Certified correlations of the spin-(1, ½, 1) Heisenberg trimerized chain

Each cell n ∈ ℤ has spins aₙ, bₙ and cₙ of lengths 1, ½ and 1 (ħ = 1), and

H = Σₙ [aₙ·bₙ + bₙ·cₙ + 0.75 cₙ·aₙ₊₁].

Bound the mean of O = bₙ·aₙ₊₁, averaged over n, in every ground state, and then other correlations.

Bounds are rounded outwards (lower ones down, upper ones up). Widths come from the printed bounds.

The spectrum of O runs from −1 to 0.5. A matrix-product state of bond dimension χ = 48 has energy at most U = −2.5853 per cell. A ground state of H is a trial state for H + tΣₙO, so if that operator's energy is at least L(t), then t⟨O⟩ ≥ L(t) − U.

For t = 0.5, that operator is the sum of the translates of

K = a₂·b₂ + b₂·c₂ + 0.32 c₁·a₂ + 0.43 c₂·a₃ + 0.5 b₂·a₃.

The lowest sectors of K begin at −2.4692 for total spin ½, −2.156 for 3/2 and −1.614 for 5/2. So ⟨O⟩ ≥ (−2.470 + 2.5853)/0.5 ≥ 0.230.

Averaged over translations, any state's density matrix on the consecutive sites a₁, b₁, c₁, a₂, b₂, c₂, a₃, b₃ (written a₁…b₃) has equal marginals on its first and last five spins. Minimizing the energy over all such matrices, at round values of t picked with hindsight from the optimization below, gives:

t | L(t) | ⟨O⟩
−5 | −5.028 | ≤ 0.489
−2 | −3.553 | ≤ 0.484
−1 | −3.075 | ≤ 0.490
0.2 | −2.5458 | ≥ 0.197
0.5 | −2.438 | ≥ 0.294
1 | −2.326 | ≥ 0.259

With t optimized for each side, and shown rounded, the interval closes as follows. Each row rests on separate certificates, which are not printed. At infinite t, H drops out, which leaves a bound on O alone, such as an end of its spectrum. Widths are fractions of the operator's spectral range.

best cluster tried of each length, by L(0) | L(0) | best t (lower, upper) | ⟨O⟩ | width | time
a₁…a₂ | −2.792 | 0.91, −∞ | 0.089 to 0.5 | 27% | 0.3 s
c₁…a₃ | −2.672 | 0.699, −∞ | 0.253 to 0.5 | 16% | 0.1 s
a₁…c₂ | −2.672 | 0.7039, −∞ | 0.254 to 0.5 | 16% | 0.2 s
a₁…a₃ | −2.630 | 0.615, −2.1 | 0.293 to 0.485 | 13% | 0.6 s
a₁…b₃ | −2.627 | 0.59, −1.94 | 0.298 to 0.484 | 12% | 2 s

Without any U, a₁…b₃ allows −1 to 0.5; with U = −1.74999 (χ = 1), −0.471 to 0.5; with U = −2.491 (χ = 2), 0.172 to 0.5; with U = −2.57 (χ = 4), 0.274 to 0.491.

The same method bounds other means. The last two columns, from the density matrix that gives L(0) and from the trial state, are uncertified.

operator | spectral range | proved on a₁…b₃ | width | at L(0) | trial state
aₙ·bₙ | 1.5 | −0.839 to −0.554 | 19% | −0.710 | −0.691
cₙ·aₙ₊₁ | 3 | −1.739 to −1.492 | 8.2% | −1.638 | −1.605
(cₙ·aₙ₊₁)² | 3 | 2.578 to 3.221 | 21% | 2.936 | 2.848
aₙ·cₙ | 3 | 0.439 to 0.892 | 15% | 0.700 | 0.660
bₙ·aₙ₊₁ | 1.5 | 0.298 to 0.484 | 12% | 0.415 | 0.401
aₙ·aₙ₊₁ | 3 | −0.976 to −0.356 | 21% | −0.683 | −0.605
bₙ·bₙ₊₁ | 1 | −0.272 to −0.062 | 21% | −0.170 | −0.141
aₙ·bₙ₊₁ | 1.5 | 0.127 to 0.410 | 19% | 0.299 | 0.215
cₙ·aₙ₊₂ | 3 | 0.310 to 0.825 | 17% | 0.601 | 0.490

These averages over n have consequences. The spins aₙ and bₙ are entangled for at least some n, as −0.554 < −0.5, the limit for separable states. The spins cₙ and aₙ₊₁ are entangled for at least some n, as −1.492 < −1.